A wire network of six cells at flux 1/4 per square

1 1 1 ·
1 1 2 3
4 2 2 5
6 2 2 ·

Equal digits mark the unit squares of one cell, and thin wires follow the cells' outlines. With f = 1/4 flux quanta per square, bound the lowest eigenvalue λ of (−i d/ds − a)², where a is the vector potential along a wire and junctions are Kirchhoff. In a superconductor, λ sets the Little–Parks shift of Tc.

Bounds are rounded outwards (lower ones down, upper ones up). Percentages come from the printed bounds.

From the picture's lower left corner, the junctions are at A(3, 3), B(0, 2), C(1, 2), D(3, 2), E(4, 2), F(0, 1), G(1, 1), H(3, 1), I(1, 0). A ring of length P whose flux is δ from an integer costs at least (2πδ/P)². Share out each wire's kinetic energy among rings:

cells enclosed | wires | P | flux | level | share | share×level ≥
5 | DE DH EH | 4 | 1/4 | π²/64 | 3/10 | 0.0462
6 | FG FI GI | 4 | 1/4 | π²/64 | 1/10 | 0.0154
1, 2 | AB AD BC CG DH GI HI | 14 | 5/2 | π²/196 | 3/10 | 0.0151
1, 4 | AB AC BF CG FG | 12 | 3/2 | π²/144 | 2/5 | 0.0274
2, 4 | AC AD BC BF DH FG GI HI | 12 | 3/2 | π²/144 | 1/5 | 0.0137
2, 5 | AC AD CG DE EH GI HI | 12 | 3/2 | π²/144 | 1/5 | 0.0137
3, 5 | AD AE DH EH | 6 | 1/2 | π²/36 | 1/5 | 0.0548
4, 6 | BC BF CG FI GI | 6 | 1/2 | π²/36 | 1/10 | 0.0274
1, 2, 3, 4, 5, 6 | AB AE BF EH FI HI | 16 | 7/2 | π²/256 | 3/10 | 0.0115

No wire's shares may exceed 1 in all, and each wire collects share×level from every ring through it. The phase θ is for later.

wire | cells beside it | ℓ | θ = 2πf∫x dy | share used | cost per probability
AB | 1 | 6 | 3π/2 | 1 | 0.0151 + 0.0274 + 0.0115 = 0.0540
AC | 1, 2 | 3 | −π | 4/5 | 0.0274 + 0.0137 + 0.0137 = 0.0548
AD | 2, 3 | 1 | −3π/2 | 9/10 | 0.0151 + 0.0137 + 0.0137 + 0.0548 = 0.0973
AE | 3 | 2 | −2π | 1/2 | 0.0548 + 0.0115 = 0.0663
BC | 1, 4 | 1 | 0 | 3/5 | 0.0151 + 0.0137 + 0.0274 = 0.0562
BF | 4 | 1 | 0 | 1 | 0.0274 + 0.0137 + 0.0274 + 0.0115 = 0.0800
CG | 2, 4 | 1 | −π/2 | 1 | 0.0151 + 0.0274 + 0.0137 + 0.0274 = 0.0836
DE | 3, 5 | 1 | 0 | 1/2 | 0.0462 + 0.0137 = 0.0599
DH | 2, 5 | 1 | −3π/2 | 1 | 0.0462 + 0.0151 + 0.0137 + 0.0548 = 0.1298
EH | 5 | 2 | −2π | 1 | 0.0462 + 0.0137 + 0.0548 + 0.0115 = 0.1262
FG | 4, 6 | 1 | 0 | 7/10 | 0.0154 + 0.0274 + 0.0137 = 0.0565
FI | 6 | 2 | 0 | 1/2 | 0.0154 + 0.0274 + 0.0115 = 0.0543
GI | 2, 6 | 1 | −π/2 | 9/10 | 0.0154 + 0.0151 + 0.0137 + 0.0137 + 0.0274 = 0.0853
HI | 2 | 3 | −3π/2 | 1 | 0.0151 + 0.0137 + 0.0137 + 0.0115 = 0.0540

The cheapest wire bounds the whole, so λ ≥ 0.0540, set by AB and HI. From above, London's trial state has constant modulus. If its phase winds (1, 2, 0, 0, 0, 0) times around the cells, its loop currents 2πj obey Kirchhoff's equations, with lengths as resistances and winding − flux as the source:

10j₁ − 3j₂ − j₄ = 1 − 5/4
−3j₁ + 10j₂ − j₃ − j₄ − j₅ − j₆ = 2 − 5/4
−j₂ + 4j₃ − j₅ = −1/4
−j₁ − j₂ + 4j₄ − j₆ = −1/4
−j₂ − j₃ + 4j₅ = −1/4
−j₂ − j₄ + 4j₆ = −1/4

Thus j ≈ (−0.0205, 0.0402, −0.0699, −0.0754, −0.0699, −0.0713), and Σj×(right side) ≈ 0.1069. Times 4π², over the total length 26, this gives λ ≤ 0.1624. The windings (2, 1, 0, 0, 0, 0) give the next-lowest value, 0.2213.

Solving on each wire gives an exact count. The levels below k² number Σ⌊kℓ/π⌋ plus the negative pivots of the Hermitian matrix with diagonal Σ cot kℓ and off-diagonals −Σexp(iθ)/sin kℓ.

Here every kℓ is below π, so only the pivots count.

k | pivots, A to I | count
0.351 | 3.89, 4.52, 3.79, 5.54, 2.46, 3.31, 2.73, 1.05, 0.0091 | 0
0.3511 | 3.89, 4.52, 3.79, 5.54, 2.46, 3.31, 2.72, 1.05, −0.019 | 1

The count gives 0.123201 ≤ λ ≤ 0.123272. The rings reach 44% of that upper bound, and London's exceeds it by 32%.

The three methods at this and other fields:

flux f | rings' bound, best shares | λ | London's bound | windings
1/16 | 0.0259 | 0.0600 to 0.0601 | 0.0737 | (0, 1, 0, 0, 0, 0)
1/8 | 0.0345 | 0.0676 to 0.0677 | 0.0700 | (1, 1, 0, 0, 0, 0)
3/16 | 0.0240 | 0.0679 to 0.0680 | 0.0783 | (1, 1, 0, 0, 0, 0)
1/4 | 0.0560 | 0.123201 to 0.123272 | 0.163 | (1, 2, 0, 0, 0, 0)
3/8 | 0.0336 | 0.132 to 0.133 | 0.311 | (2, 2, 0, 0, 1, 0)
1/2 | 0.0725 | 0.159 to 0.160 | 0.356 | (2, 3, 0, 1, 1, 0)